A conformal image of the disc, of degree 7 and with twofold symmetry

The region is the image of |z| < 1 under f = z + 2z³/9 + z⁵/15 + z⁷/21. Bound the lowest eigenvalue λ of the continuum −∇² with a hard wall.

Bounds are rounded outwards (lower ones down, upper ones up). Gaps and percentages come from the printed bounds.

Here f′ = 1 + 2z²/3 + z⁴/3 + z⁶/3. As (1 − z²)f′ = 1 − z²/3 − z⁴/3 − z⁸/3 has a positive real part, f is close-to-convex and so one-to-one (Kaplan). Pulled back to the disc, with z = r exp(iθ), the problem is −∇²ψ = λ|f′|²ψ. The area is π(1 + 4/27 + 1/45 + 1/63) ≤ 1.18625π, so with j = 2.4048255…, Faber–Krahn gives λ ≥ j²/1.18625 ≥ 4.875. The trial state 1 − r² gives λ ≤ 1/(1/6 + 1/135 + 1/1890 + 1/4536) ≤ 5.721. The torsion function solves −∇²w₁ = |f′|² term by term:

source | term of w₁ | ∫source×w₁/π
1 | (1 − r²)/4 | 0.135681
4r⁴/9 | (1 − r⁶)/81 | 0.010335
r⁸/9 | (1 − r¹⁰)/900 | 0.001049
r¹²/9 | (1 − r¹⁴)/1764 | 0.000567
4r²/3 × cos 2θ | (r² − r⁴)/9 × cos 2θ | 0.007216
4r⁶/9 × cos 2θ | (r² − r⁸)/135 × cos 2θ | 0.000982
2r¹⁰/9 × cos 2θ | (r² − r¹²)/630 × cos 2θ | 0.000266
2r⁴/3 × cos 4θ | (r⁴ − r⁶)/30 × cos 4θ | 0.000503
4r⁸/9 × cos 4θ | (r⁴ − r¹⁰)/189 × cos 4θ | 0.000183
2r⁶/3 × cos 6θ | (r⁶ − r⁸)/42 × cos 6θ | 1/7056

The last column adds up to m₁ ≤ 0.15693. The disc with the same torsional rigidity πm₁ has a lower level (Kohler-Jobin), so λ ≥ j²/√(8m₁) ≥ 5.1614. Iterate −∇²wₙ₊₁ = |f′|²wₙ exactly, with mₙ = ∫|f′|²wₙ/π and m₀ = area/π. Then wₙ has the energy m₂ₙ₋₁/m₂ₙ, an upper bound, and the variance m₂ₙ₋₂/m₂ₙ − (m₂ₙ₋₁/m₂ₙ)². From below, Payne–Rayner's (∫ψ)² ≥ (4π/λ)∫ψ² gives λ²ⁿ⁺¹ ≥ 4/m₂ₙ, and Temple can use λ₂ ≥ 9.75, twice Faber–Krahn's bound (Krahn–Szegő).

n | m₂ₙ₋₁ | m₂ₙ | variance | Payne–Rayner | Temple | upper | Temple's gap/upper | time so far
1 | 0.1569232 | 0.02767837 | 10.715 | 5.2477 | 3.043 | 5.670 | 46% | 3 ms
2 | 0.005049004 | 0.0009271218 | 0.196 | 5.3331 | 5.400 | 5.446 | 0.84% | 10 ms
3 | 0.0001705120 | 3.137299×10⁻⁵ | 0.0124 | 5.3623 | 5.4321 | 5.4350 | 0.053% | 50 ms

The best mixtures of the first two, three and four iterates put λ in [5.413, 5.438], [5.43379, 5.43412] and [5.434088, 5.434090]. Against the last upper bound, Faber–Krahn is 10% too low, and Kohler-Jobin 5.0%.